Three-index conditions on a few orbitals: triplet AlAs at 2.8 Å, (6e, 7o)

The bond is stretched from 2.30 to 2.8 Å. H is the Coulomb Hamiltonian of 6 electrons in the 7 natural orbitals of a ³A₂ CASSCF/def2-SVP solution, with 20 inner orbitals (11 a₁, 1 a₂, 4 b₁, 4 b₂) kept full. This finite model is defined by its integrals in double precision, and its lower bounds say nothing about the continuum.

Orbitals (C2v labels; main atomic weights):
1 (a₁): σ; As 4p 63%, Al 3p 18%
2 (a₁): σ on Al; Al 3s 75%, Al 3p 19%
3 (b₁), 4 (b₂): As 4pπ
5 (b₁), 6 (b₂): Al 3pπ
7 (a₁): σ*; Al 3p 56%, As 4p 29%

The determinant Φ with occupations |2211000⟩ and unpaired spins up lies at −2475.7314 hartree. E is H's lowest triplet eigenvalue, in millihartree (mEh) from there, and −E will be called the correlation energy. On which orbitals must T1 and T2′ be imposed to mend the DQG lower bound?

Energy bounds are rounded outwards (lower ones down, upper ones up). The gaps and percentages that follow come from the printed numbers.

⟨H⟩ is linear in the one- and two-electron density matrices (the moments), so its minimum under conditions that every state obeys is a lower bound, here certified in interval arithmetic. The minimizing moments are called the optimum. With annihilators a, occupations n = a†a and their total N, ⟨B†B⟩ ≥ 0 for any linear combination B of monomials aa (D), a†a† (Q) or a†a (G). For aaa (T1) or a†aa (T2), the three-electron terms cancel in ⟨B†B + BB†⟩ ≥ 0. T2′ is ⟨B†B + CC†⟩ ≥ 0, where C is of type a†aa and B adds single annihilators to it. With S_z = S = 1, the sum rules are ⟨X(N↑ − 4)⟩ = ⟨X(N↓ − 2)⟩ = ⟨XS₊⟩ = 0 for X = 1 or a†a.

Full CI (148 ³A₂ functions) gives a state Ψ with the leading weights |2211000⟩ 0.916, |2011200⟩ 0.025, |2011020⟩ 0.025, |0211002⟩ 0.011, |1211001⟩ 0.0064, |2111001⟩ 0.0025 and occupations 1.960, 1.882, 0.999, 0.999, 0.056, 0.056, 0.047. Ψ proves E ≤ −43.5947 and is numerically exact, so a lower bound's gap to that is its own slack. DQG gives E ≥ −49.07 in 0.2 s, a gap of 5.4753 mEh, or 13% of the correlation energy.

Restricted to k orbitals, T1 and T2′ are matrices with one row for each operator, or C(2k,3) + 2k C(2k,2) + 2k rows. The DQG optimum, with (uncertified) occupations 1.940, 1.856, 1.003, 1.003, 0.070, 0.070, 0.059, violates them by over 10⁻⁵ on 4 of the 21 pairs, 27 of the 35 triples and 35 of the 35 quadruples of orbitals. An eigenvalue is the least value of a condition's mean square over B with coefficients of norm 1. Each line below adds the conditions on one of the most violated sets to DQG, or on all sets of a size at once, as separate matrices.
orbitals | rows | lowest eigenvalue | E ≥ | DQG gap closed
{3,5} | 32 | −0.0031 | −49.07 | 0%
{4,6} | 32 | −0.0031 | −49.07 | 0%
{1,2,7} | 116 | −0.0086 | −48.03 | 19%
{2,3,5} | 116 | −0.0036 | −49.05 | 0.4%
{2,4,6} | 116 | −0.0036 | −49.05 | 0.4%
{1,2,3,7} | 288 | −0.0090 | −47.88 | 22%
{1,2,4,7} | 288 | −0.0090 | −47.88 | 22%
{1,2,5,7} | 288 | −0.0089 | −47.90 | 21%
{1,2,6,7} | 288 | −0.0089 | −47.90 | 21%
all pairs | 672 | – | −49.00 | 1.3%
all triples | 4060 | – | −47.87 | 22%

Now grow the best of those quadruples, 1 [σ], 2 [σ on Al], 3 [As 4pπ] and 7 [σ*], by adding each time the orbital that exposes the lowest eigenvalue. The DQG optimum violates T1 on the set. Take B₁ = a₇↓a₂↓a₁↑ and B₂ = a₇↓a₁↓a₁↑ (braces are anticommutators).
rounded mean of | Ψ | DQG
{B₁†, B₁} = n₁↑n₂↓n₇↓ + (1−n₁↑)(1−n₂↓)(1−n₇↓) = 1 − n₁↑ − n₂↓ − n₇↓ + n₁↑n₂↓ + n₁↑n₇↓ + n₂↓n₇↓ | 0.0057 | 0.0038
{B₂†, B₂} = n₁↑n₁↓n₇↓ + (1−n₁↑)(1−n₁↓)(1−n₇↓) | 0.0036 | 0.0010
{B₁†, B₂} = [n₁↑n₇↓ − (1−n₁↑)(1−n₇↓)]a†₂↓a₁↓ = −(1 − n₁↑ − n₇↓)a†₂↓a₁↓ | 0.0038 | 0.0045
In the last column the cross term's size exceeds the Cauchy–Schwarz limit √(0.0038×0.0010) = 0.0019. For B = B₁ − B₂, ⟨B†B + BB†⟩ = 0.0038 + 0.0010 − 2×0.0045 = −0.0042, against 0.0017 in Ψ.
The DQG optimum violates T2′ on the set. Take B₁ = a†₇↑a₂↓a₁↓, B₂ = a†₂↑a₇↓a₂↓ and B₃ = a†₂↑a₇↓a₁↓.
rounded mean of | Ψ | DQG
{B₁†, B₁} = n₁↓n₂↓(1−n₇↑) + (1−n₁↓)(1−n₂↓)n₇↑ = n₇↑ + n₁↓n₂↓ − n₁↓n₇↑ − n₂↓n₇↑ | 0.9171 | 0.9100
{B₂†, B₂} = (1−n₂↑)n₂↓n₇↓ + n₂↑(1−n₂↓)(1−n₇↓) | 0.0038 | 0.0111
{B₃†, B₃} = n₁↓(1−n₂↑)n₇↓ + (1−n₁↓)n₂↑(1−n₇↓) | 0.0059 | 0.0047
{B₁†, B₂} = −[n₂↓ + (1−n₂↓)]a†₁↓a†₂↑a₇↓a₇↑ = −a†₁↓a†₂↑a₇↓a₇↑ | 0.0321 | 0.0083
{B₁†, B₃} = −[n₁↓ + (1−n₁↓)]a†₂↑a†₂↓a₇↓a₇↑ = −a†₂↑a†₂↓a₇↓a₇↑ | 0.0452 | 0.0769
{B₂†, B₃} = [(1−n₂↑)n₇↓ − n₂↑(1−n₇↓)]a†₂↓a₁↓ = −(n₂↑ − n₇↓)a†₂↓a₁↓ | −0.0002 | −0.0081
For B = B₁ − 4B₂ − 7B₃, the last column gives ⟨B†B + BB†⟩ = 0.9100 + 16×0.0111 + 49×0.0047 − 8×0.0083 − 14×0.0769 − 56×0.0081 = −0.2787, against 0.3662 in Ψ. With 288 rows on {1,2,3,7} (0.3 s), E ≥ −47.88: 22% of the DQG gap is closed.

Adding orbital 4, 5 or 6 would expose an eigenvalue of −0.0051, −0.0066 or −0.0025, so 5 [Al 3pπ] is next. The previous optimum violates T1 on the enlarged set. For B = a₅↑a₃↓a₃↑, {B†, B} = n₃↑n₃↓n₅↑ + (1−n₃↑)(1−n₃↓)(1−n₅↑) = 1 − n₃↑ − n₃↓ − n₅↑ + n₃↑n₃↓ + n₃↑n₅↑ + n₃↓n₅↑ has the mean 0.0012 in Ψ, but −0.0011 in that optimum.
The previous optimum violates T2′ on the enlarged set. Take B₁ = a†₂↑a₅↓a₃↑ and B₂ = a†₂↑a₃↓a₃↑.
rounded mean of | Ψ | optimum
{B₁†, B₁} = (1−n₂↑)n₃↑n₅↓ + n₂↑(1−n₃↑)(1−n₅↓) = n₂↑ − n₂↑n₃↑ − n₂↑n₅↓ + n₃↑n₅↓ | 0.0297 | 0.0305
{B₂†, B₂} = (1−n₂↑)n₃↑n₃↓ + n₂↑(1−n₃↑)(1−n₃↓) | 0.0028 | 0.0006
{B₁†, B₂} = [(1−n₂↑)n₃↑ − n₂↑(1−n₃↑)]a†₅↓a₃↓ = −(n₂↑ − n₃↑)a†₅↓a₃↓ | −0.0050 | −0.0078
In the last column the cross term's size exceeds the Cauchy–Schwarz limit √(0.0305×0.0006) = 0.0043. For B = B₁ + 3B₂, ⟨B†B + BB†⟩ = 0.0305 + 9×0.0006 − 6×0.0078 = −0.0109, against 0.0249 in Ψ. With 580 rows on {1,2,3,5,7} (0.6 s), E ≥ −47.15: 35% of the DQG gap is closed.

Adding orbital 4 or 6 would expose an eigenvalue of −0.0048 or −0.0079, so 6 [Al 3pπ] is next. The previous optimum violates T1 on the enlarged set. Take B₁ = a₇↓a₇↑a₆↑, B₂ = a₆↑a₅↓a₅↑ and B₃ = a₆↑a₂↓a₂↑.
rounded mean of | Ψ | optimum
{B₁†, B₁} = n₆↑n₇↑n₇↓ + (1−n₆↑)(1−n₇↑)(1−n₇↓) = 1 − n₆↑ − n₇↑ − n₇↓ + n₆↑n₇↑ + n₆↑n₇↓ + n₇↑n₇↓ | 0.9436 | 0.9467
{B₂†, B₂} = n₅↑n₅↓n₆↑ + (1−n₅↑)(1−n₅↓)(1−n₆↑) | 0.9408 | 0.9308
{B₃†, B₃} = n₂↑n₂↓n₆↑ + (1−n₂↑)(1−n₂↓)(1−n₆↑) | 0.0297 | 0.0265
{B₁†, B₂} = [n₆↑ + (1−n₆↑)]a†₇↑a†₇↓a₅↓a₅↑ = a†₇↑a†₇↓a₅↓a₅↑ | 0.0067 | 0.0107
{B₁†, B₃} = [n₆↑ + (1−n₆↑)]a†₇↑a†₇↓a₂↓a₂↑ = a†₇↑a†₇↓a₂↓a₂↑ | −0.0452 | −0.0623
{B₂†, B₃} = [n₆↑ + (1−n₆↑)]a†₅↑a†₅↓a₂↓a₂↑ = a†₅↑a†₅↓a₂↓a₂↑ | −0.1541 | −0.1571
For B = B₁ + 2B₂ + 11B₃, the last column gives ⟨B†B + BB†⟩ = 0.9467 + 4×0.9308 + 121×0.0265 + 4×0.0107 − 22×0.0623 − 44×0.1571 = −0.3638, against 0.5525 in Ψ.
The previous optimum violates T2′ on the enlarged set. Take B₁ = a†₂↑a₇↓a₆↑ and B₂ = a†₇↑a₆↑a₂↓.
rounded mean of | Ψ | optimum
{B₁†, B₁} = (1−n₂↑)n₆↑n₇↓ + n₂↑(1−n₆↑)(1−n₇↓) = n₂↑ − n₂↑n₆↑ − n₂↑n₇↓ + n₆↑n₇↓ | 0.9239 | 0.9235
{B₂†, B₂} = n₂↓n₆↑(1−n₇↑) + (1−n₂↓)(1−n₆↑)n₇↑ | 0.0068 | 0.0020
{B₁†, B₂} = [n₆↑ + (1−n₆↑)]a†₇↑a†₇↓a₂↓a₂↑ = a†₇↑a†₇↓a₂↓a₂↑ | −0.0452 | −0.0623
In the last column the cross term's size exceeds the Cauchy–Schwarz limit √(0.9235×0.0020) = 0.0430. For B = B₁ + 11B₂, ⟨B†B + BB†⟩ = 0.9235 + 121×0.0020 − 22×0.0623 = −0.2051, against 0.7523 in Ψ. With 1,024 rows on {1,2,3,5,6,7} (0.9 s), E ≥ −45.66: 62% of the DQG gap is closed.

Orbital 4 [As 4pπ] comes last. With 1,652 rows on {1,2,3,4,5,6,7} (2.3 s), E ≥ −43.6464: 99.1% of the DQG gap is closed, and 0.0517 mEh (0.12% of the correlation energy) is left.

Leaving one orbital out loses part of the full gain, from DQG to T1 and T2′ on all orbitals:
orbital | occupation in Ψ | E ≥ | share of the full gain lost
1 [σ] | 1.960 | −47.90 | 78%
2 [σ on Al] | 1.882 | −47.63 | 73%
3 [As 4pπ] | 0.999 | −45.66 | 37%
4 [As 4pπ] | 0.999 | −45.66 | 37%
5 [Al 3pπ] | 0.056 | −46.38 | 50%
6 [Al 3pπ] | 0.056 | −46.38 | 50%
7 [σ*] | 0.047 | −47.13 | 64%

So 6 of the 7 orbitals, with 62% of the rows, bring 63% of what all 7 gain.